N–H stretches of formamidine with 4 quanta

In formamidine (SMILES N=CN), take 2 N–H bonds that share their N atom, namely those of the NH₂ group, and no other motion. With Δrᵢ a bond's extension and Morse parameters a = (2.13, 2.12) Å⁻¹, let xᵢ = aᵢΔrᵢ ∈ ℝ, pᵢ = −i∂/∂xᵢ and yᵢ = 1 − exp(−xᵢ). Masses, angles and B3LYP/def2-SVP force constants, rounded, give in cm⁻¹

H = 81.3p₁² + 80.6p₂² − 4.89p₁p₂ + 41500y₁² + 40900y₂² − 480y₁y₂.

With eigenvalues E₀ ≤ E₁ ≤ … counted by multiplicity, enclose the cluster E₁₀ to E₁₄, in which the bonds share 4 quanta. All claims are about this model, not about experiment.

Bounds, including derived ones and the highest Ritz value, are rounded outwards (lower ones down, upper ones up), and the fraction paid for each cross term is rounded up. Percentages come from the printed numbers.

Uncoupled, the Morse levels are 3673.663(v + ½) − 81.3(v + ½)² for bond 1 and 3631.275(v + ½) − 80.6(v + ½)² for bond 2. In products of those states the cluster's diagonal energies are 16678.5 for |40⟩; 17122.5 for |31⟩; 17244.6 for |22⟩; 17044.7 for |13⟩; 16523.0 for |04⟩. Moving one quantum gives elements such as ⟨40|H|31⟩ = −109.6, ⟨31|H|22⟩ = −134.8, ⟨22|H|13⟩ = −134.7 and ⟨13|H|04⟩ = −109.5; for harmonic bonds 1 and 2 with a single quantum it would be −2.445·22.56 − 240/22.56 = −65.8, where 22.56 is the geometric mean of √(41500/81.3) and √(40900/80.6). The eigenvalues of this block are the usual local-mode estimate, and are not bounds.

To count levels, pay for each cross term out of its two squares (2|ab| ≤ a² + b²). That leaves 0.969 of the pᵢ² terms and 0.994 of the yᵢ² terms, so H is at least a sum of Morse oscillators with levels 3605.408(v + ½) − 78.7797(v + ½)² for bond 1 and 3563.808(v + ½) − 78.1014(v + ½)² for bond 2. It gives E₁₀ ≥ 16238.5, which is 260 too low. But it has just 15 states with at most 4 quanta, and the lowest of the others, |05⟩, proves E₁₅ ≥ 19021.3.

That is 1646 above the highest Ritz value in those 15 products, 17375.37, so Temple's inequality, with that Ritz vector's variance, gives E₁₄ ≥ 17366.84. For the other levels it would divide by spacings inside the cluster. Lehmann's method needs only the outer gap: if (H − λ)(H − 19021.3) is negative on a j-dimensional space, then E_(15−j) > λ. The table gives the distance between Lehmann's and Ritz's bounds before rounding (but with their floating-point margins), for three levels and for the widest in the cluster, which is also given relative to the cluster's spread of 874.

quanta in the basis | functions | E₀ | E₁₀ | E₁₄ | widest | widest/spread | time
≤ 4 | 15 | 8.1×10⁻⁵ | 3.6 | 8.5 | 9.9 | 1.1% | 20 ms
≤ 6 | 28 | 1.7×10⁻⁶ | 0.70 | 0.44 | 1.6 | 0.18% | 20 ms
≤ 8 | 45 | 5.2×10⁻⁷ | 0.024 | 0.013 | 0.044 | 0.0050% | 30 ms
≤ 10 | 66 | 6.1×10⁻⁷ | 0.0013 | 0.00058 | 0.0017 | 0.00019% | 50 ms

The best enclosures are 3611.49359 ≤ E₀ ≤ 3611.49360 and the following. The last column is the Ritz state's weight on products with all quanta in one bond, uncertified.

level | enclosure | block's eigenvalue | which is | weight
E₁₀ | [16498.2389, 16498.2403] | 16499.29 | too high | 0.95
E₁₁ | [16649.2270, 16649.2285] | 16650.31 | too high | 0.93
E₁₂ | [16966.6664, 16966.6682] | 16968.72 | too high | 0.06
E₁₃ | [17118.5606, 17118.5620] | 17120.76 | too high | 0.05
E₁₄ | [17372.5701, 17372.5708] | 17374.24 | too high | 0.01

The same calculation encloses the lower clusters. The lowest 2 levels of a cluster span [129.54, 129.55] with 1 quantum, [96.908, 96.909] with 2, [112.45, 112.46] with 3 and [150.98, 150.99] with 4.

Gaps and ratios use the printed bounds unless stated. Intermediate decimals and uncertified values are each rounded from full precision.